The Neumann gap of a polyomino of 19 squares

· · A · · · ·
· B C D E · ·
· · F G H I ·
J K L M · N ·
O · · P · Q R
S · · · · · ·

With ∂ψ/∂n = 0 on the boundary of these 19 unit squares, the continuum −∇² has λ₁ = 0. Bound λ₂. Where does the comparison with a graph lose?

Bounds are rounded outwards (lower ones down, upper ones up). Widths come from the printed bounds.

Let m be the mean of ψ on a square. Over adjacent pairs, Σ(m − m′)² ≤ ∫|∇ψ|², and the variance within the squares is at most ∫|∇ψ|²/π². Adding the variances between and within them gives 1/λ₂ ≤ 1/a + 1/π², where a is the gap of the squares' graph Laplacian.

Dropping CF, EH and LM leaves a tree. Join every pair of squares by its path. By Cauchy–Schwarz, 19/a is at most the largest total length of the paths through one link.

link | smaller side | sizes | each side's summed distances to it | total length
FG | FJKLOS | 6, 13 | 15, 29 | 6×13 + 13×15 + 6×29 = 447
FL | JKLOS | 5, 14 | 10, 42 | 5×14 + 14×10 + 5×42 = 420
GH | HINQR | 5, 14 | 10, 35 | 5×14 + 14×10 + 5×35 = 385
KL | JKOS | 4, 15 | 6, 56 | 4×15 + 15×6 + 4×56 = 374
DG | ABCDE | 5, 14 | 6, 39 | 5×14 + 14×6 + 5×39 = 349
HI | INQR | 4, 15 | 6, 49 | 4×15 + 15×6 + 4×49 = 346
JK | JOS | 3, 16 | 3, 71 | 3×16 + 16×3 + 3×71 = 309
IN | NQR | 3, 16 | 3, 64 | 3×16 + 16×3 + 3×64 = 288
CD | ABC | 3, 16 | 2, 54 | 3×16 + 16×2 + 3×54 = 242
JO | OS | 2, 17 | 1, 87 | 2×17 + 17×1 + 2×87 = 225
NQ | QR | 2, 17 | 1, 80 | 2×17 + 17×1 + 2×80 = 211
GM | MP | 2, 17 | 1, 47 | 2×17 + 17×1 + 2×47 = 145
OS | S | 1, 18 | 0, 104 | 18 + 104 = 122
QR | R | 1, 18 | 0, 97 | 18 + 97 = 115
AC | A | 1, 18 | 0, 71 | 18 + 71 = 89
BC | B | 1, 18 | 0, 71 | 18 + 71 = 89
MP | P | 1, 18 | 0, 64 | 18 + 64 = 82
DE | E | 1, 18 | 0, 58 | 18 + 58 = 76

So a ≥ 19/447 and λ₂ ≥ 0.0423. The full Laplacian has the diagonal (1, 1, 4, 3, 2, 3, 4, 3, 2, 2, 2, 3, 3, 2, 2, 1, 2, 1, 1). With 0.0863 taken off it, the pivots are 0.914, 0.914, 1.72, 2.33, 1.49, 2.15, 2.55, 1.47, 1.23, 1.91, 1.39, 1.40, 0.646, 0.610, 0.596, −4.04, 1.29, 0.138, 0.00052. Only P's is negative, so a > 0.0863 and λ₂ ≥ 0.0855. From above, try a bilinear ψ with these corner values:

  ·   ·  −1  −1   ·   ·   ·   ·
  ·   0   0  −1  −4  −5   ·   ·
  ·   0   1   0  −4  −8 −12   ·
 18  15   7   2  −2 −12 −14   ·
 20  17   9   3   2 −18 −19 −22
 22  23   ·   3   3 −21 −21 −21
 24  24   ·   ·   ·   ·   ·   ·

Summed from A to S, ∫|∇ψ|² = (4 + 4 + 12 + 76 + 60 + 166 + 120 + 336 + 112 + 78 + 408 + 196 + 84 + 196 + 118 + 4 + 40 + 24 + 16)/6 = 1027/3, ∫ψ² = (22 + 4 + 6 + 220 + 1020 + 304 + 96 + 1680 + 4816 + 11064 + 5388 + 1090 + 96 + 9028 + 15184 + 274 + 14062 + 15510 + 19468)/36 = 24833/9 and ∫ψ = 7/4. Without its mean, ψ gives λ₂ ≤ 0.125. On triangles of diameter h, Crouzeix–Raviart elements with Liu's correction, and conforming linear ones, give these lower and upper bounds:

h | edges | lower | upper | width/upper | time
1 | 131 | 0.096 | 0.125 | 23% | 10 ms
1/2 | 490 | 0.103 | 0.115 | 10% | 30 ms
1/4 | 1892 | 0.1068 | 0.1112 | 4.0% | 50 ms
1/8 | 7432 | 0.1080 | 0.1098 | 1.6% | 0.4 s (also bounding λ₃ to λ₆)

Test each step on an accurate normalized trial state, of energy 0.1089 (uncertified). Its Σ(m − m′)² is 0.0874, which is 80% of that energy. Its means carry 99.2% of the norm, and their Rayleigh quotient on the graph is 0.0881, against a ≈ 0.0864. The largest jumps in m are 0.13 at KL, 0.10 at JK, 0.10 at HI and 0.096 at GH.